Classical spins with Dzyaloshinskii–Moriya and compass terms on the 1/5-depleted square lattice, with J₁, D₁, J₁′ and K₁′

The infinite 1/5-depleted square lattice consists of the integer points (x, y) with x + 2y not divisible by 5, with metric R² = x² + y². Each site has a classical unit vector S in three dimensions, and each pair of class 1 has the energy J₁ S·S′ + D₁ n·(S×S′) and each pair of class 1′ has the energy J₁′ S·S′ + K₁′(n·S)(n·S′). For the separation (x, y) from S to S′, n is the shortest integer vector along (x, y, 0).

class | R² | example | pairs per site
1 | 1 | (1,0) to (2,0) | 1
1′ | 1 | (0,1) to (1,1) | 1/2

Bound the ground-state energy per site, E₀, for (J₁, D₁, J₁′, K₁′) = (3, 6, −1, 2), (−5, −2, −3, −3), (−6, −3, 1, −2) and (1, 2, −1, −1).

Decimal bounds are rounded outwards (lower ones down, upper ones up). Gaps come from the printed bounds.

The Luttinger–Tisza method relaxes |S| = 1 on every site to ⟨|S|²⟩ = 1 on average. The energy is then a quadratic form in Fourier modes, so E₀ ≥ min λ(k), where λ is the lowest eigenvalue of Λ = ½ Σ M e^(ik·r), summed over the separations r from one sublattice to another, with M the matrix of a bond S·MS′. Here k·r = ux + vy, and the sublattices are those of (0,1), (0,2), (1,0) and (1,1). The nonzero upper entries are
Λ(1x,2x) = Λ(1y,2y) = Λ(1z,2z) = Λ(3x,4x) = Λ(3y,4y) = Λ(3z,4z) = (1/2)J₁ e^(iv)
Λ(1x,2z) = Λ(3x,4z) = −(1/2)D₁ e^(iv)
Λ(1x,3x) = Λ(1y,3y) = Λ(1z,3z) = Λ(2x,4x) = Λ(2y,4y) = Λ(2z,4z) = (1/2)J₁ e^(−iu)
Λ(1x,4x) = (1/2)J₁′ e^(iu) + (1/2)K₁′ e^(iu)
Λ(1y,3z) = Λ(2y,4z) = −(1/2)D₁ e^(−iu)
Λ(1y,4y) = Λ(1z,4z) = (1/2)J₁′ e^(iu)
Λ(1z,2x) = Λ(3z,4x) = (1/2)D₁ e^(iv)
Λ(1z,3y) = Λ(2z,4y) = (1/2)D₁ e^(−iu)
Λ(2x,3x) = Λ(2z,3z) = (1/2)J₁′ e^(iv)
Λ(2y,3y) = (1/2)J₁′ e^(iv) + (1/2)K₁′ e^(iv)

Symmetric points of the zone are:
k₁ = (0°, 0°)
k₂ = (36°, 72°)
k₃ = (108°, 36°)

For (3, 6, −1, 2), the largest singular value of M is √45 in class 1 and 1 in class 1′, so term by term E₀ ≥ −√45 − (1/2)·1 ≥ −7.21.
In floating point, λ = −6.3516, −6.0414, −5.6888 at the symmetric points. The least found is −6.3516, at k₁. A grid of N steps along each reciprocal period misses at most B(2π/N)²/8, where B sums bounds on Λ's second derivatives in those phases. With B = 49/25, the grids N = 8, 64, 8192 (refined only where needed, in interval arithmetic) each have the least λ = −6.3516, and so prove E₀ ≥ −6.51, −6.3540, −6.3517, in 0.3 s.
Noncoplanar spins with periods (2,−1), (1,2), pointing along [−363,425,829] at (1,0); [425,363,−829] at (0,1); [−425,−363,−829] at (1,1); [363,−425,829] at (0,2), have energies per site, coupling by coupling, of (−2.0625, −3.9209, −0.1875, −0.1807) and E ≤ −6.3516. So −6.3517 ≤ E₀ ≤ −6.3516. Relative to the size of the upper bound, the gaps were 14% (terms) and 0.0016% (Luttinger–Tisza, all from the grid and rounding).

For (−5, −2, −3, −3), the largest singular value of M is √29 in class 1 and 6 in class 1′, so term by term E₀ ≥ −√29 − (1/2)·6 ≥ −8.39.
Here λ = −7.4193, −6.4229, −9/2 at the symmetric points. The least found is −7.4193, at k₁. With B = 51/25, the grids N = 8, 64, 8192 each have the least λ = −7.419297, and so prove E₀ ≥ −7.58, −7.4218, −7.4193, in 0.1 s.
Noncoplanar spins with periods (2,−1), (1,2), pointing along [−1238,1538,−317] at (1,0); [−1472,1353,34] at (0,1); [−1472,1353,−34] at (1,1); [−1238,1538,317] at (0,2), have energies (−4.880816, −0.226513, −1.461870, −0.850098) and E ≤ −7.4192. So −7.4193 ≤ E₀ ≤ −7.4192. The gaps were 13% (terms) and 0.0013% (Luttinger–Tisza, all from the grid and rounding).

For (−6, −3, 1, −2), the largest singular value of M is √45 in class 1 and 1 in class 1′, so term by term E₀ ≥ −√45 − (1/2)·1 ≥ −7.2083.
Here λ = −6.4133, −6.8398, −7.1339 at the symmetric points. The least found is −7.1339, at k₃. With B = 49/25, the grids N = 8, 64, 8192 each have the least λ = −7.1339, and so prove E₀ ≥ −7.29, −7.1363, −7.1340.
Noncoplanar spins, optimized in the 8-site cell with periods (3,1), (−1,3) (directions not listed), have energies (−5.50669, −1.16256, −0.41778, −0.04687) and E ≤ −7.1339. So −7.1340 ≤ E₀ ≤ −7.1339. The gaps were 1.0% (terms) and 0.0014% (Luttinger–Tisza, all from the grid and rounding).

For (1, 2, −1, −1), the largest singular value of M is √5 in class 1 and 2 in class 1′, so term by term E₀ ≥ −√5 − (1/2)·2 ≥ −3.24.
Here λ = −2.2132, −2.2964, −2.0707 at the symmetric points. The least found is −2.4455, at k = (10.2°, 44.4°). With B = 19/25, the grids N = 8, 64, 8192 have the least λ = −2.4391, −2.4453, −2.44547, and so prove E₀ ≥ −2.498, −2.4463, −2.4455, in 0.2 s. The eigenvector there is elliptical, with axis ratio 0.87 on the first sublattice.
Noncoplanar spins, optimized in the 28-site cell with periods (1,2), (14,−7) (directions not listed), have energies (−0.6180, −1.1890, −0.4771, −0.1513) and E ≤ −2.4354. So −2.4455 ≤ E₀ ≤ −2.4354. The gaps were 33% (terms) and 0.41% (Luttinger–Tisza).